Hexadecapole sum rules for the m = 0 state of planar hydrogen, and the bounds that they give

In atomic units and the continuum, H = −½∇² − 1/r in the plane, and ψ is its nodeless state with m = 0, of energy E = −2. The operator W = (x + iy)⁴ raises its angular momentum by 4. Let w be the weights of the normalized Wψ on the levels of H, continuum included, and ω their energies above E, in units of 2|E|. From the sums t_k = Σw/ωᵏ, bound J = Σwω/(ω² + ν²), this channel's part of the response at the imaginary frequency iν with ν = 1/3; and this channel's mean excitation energy I, defined by t₋₁ ln I = Σwω ln ω. Bounds are rounded outwards. Widths are taken from the printed bounds; other table entries, intermediate steps and diagnostics use unrounded values.

With s = 2r, the reduced radial function of Wψ is g = s^(9/2) e⁻ˢ, with the moments ⟨s⁻²⟩ = 1/18, ⟨s⁻¹⟩ = 2/9, ⟨s⟩ = 5, ⟨s²⟩ = 55/2 and ⟨s³⟩ = 165. In its channel, K = (H − E)/(2|E|) acts as K sʲg = [(j + 4)sʲ⁻¹ − ½j(j + 8)sʲ⁻²]g. Its lowest levels are ω₁ = ½(1 − (1/9)²) = 40/81 and ω₂ = ½(1 − (1/11)²) = 60/121, and the continuum starts at ½. Since Kg = 4g/s, t₋₁ = 8/9 and t₋₂ = 8/9.

Inverse powers stay polynomial (Dalgarno–Lewis). Matching from the top power down gives K⁻¹g = (9/40 + s/5)g, K⁻²g = (201/1600 + 67s/600 + s²/30)g and K⁻³g = (44623/448000 + 44623s/504000 + 799s²/25200 + s³/210)g. So t₁ = 9/40 + 1 = 49/40, t₂ = ‖K⁻¹g‖²/‖g‖² = 81/1600 + 9/20 + 11/10 = 2561/1600, and likewise t₃ = 422387/192000, t₄ = 72559529/23040000 and t₅ ≈ 4.661781. All sums to t₁₈ take 28 ms in exact arithmetic. They are moments in u = 1/ω, which lies between 0 and 81/40. Gauss's rule with k free nodes matches 2k moments, and Radau's, with one more node fixed, matches 2k + 1. If a function's next derivative keeps one sign, so does the error of either.

J is the integral of v/(1 + v/9) over v = u², with weights wω whose moments are t₋₁, t₁, t₃, …; these rules are its Padé approximants. The mean is t₁/t₋₁ = 441/320, and the function is concave, so J ≤ (49/40)/(1 + 49/320) = 392/369 ≈ 1.063. The odd derivatives are positive, so a node at v = 0 gives a lower bound, with no use of the gap. The other node is t₃/t₁ = 60341/33600, so J ≥ (49/40)/(1 + 60341/302400) = 370440/362741 ≈ 1.021.
k | last sum used | Radau | Gauss | width/J
1 | t₃ | 1.021 | 1.063 | 4.1%
2 | t₇ | 1.02624 | 1.02654 | 0.029%
3 | t₁₁ | 1.0262794 | 1.0262818 | 0.00023%
4 | t₁₅ | 1.026279751 | 1.026279771 | 1.9×10⁻⁶%
The closed-form spectrum gives J = 1.02628 to six digits (uncertified).

For I, −ln u has positive even derivatives, so Gauss's rule for the weights wω is too low. Those of −u ln u are negative, so the rule for wω² is too high. One node each gives t₋₁/t₀ = 8/9 ≤ I ≤ t₋₂/t₋₁ = 1. Two nodes are the roots of 9/8 − 89u/40 + u² and of 9/10 − 81u/40 + u². They put 0.4279 at 0.7769 and 0.4610 at 1.448 in the first case, and 0.4601 at 0.6587 and 0.4287 at 1.366 in the second.
k | last sum used | lower | upper | width/I
1 | t₀ | 0.88 | 1.00 | 13%
2 | t₂ | 0.9319 | 0.9387 | 0.73%
3 | t₄ | 0.9356 | 0.9367 | 0.12%
4 | t₆ | 0.93620 | 0.93643 | 0.025%
5 | t₈ | 0.936322 | 0.936383 | 0.0065%
6 | t₁₀ | 0.936354 | 0.936375 | 0.0022%
The closed-form spectrum gives I = 0.936370 to six digits (uncertified).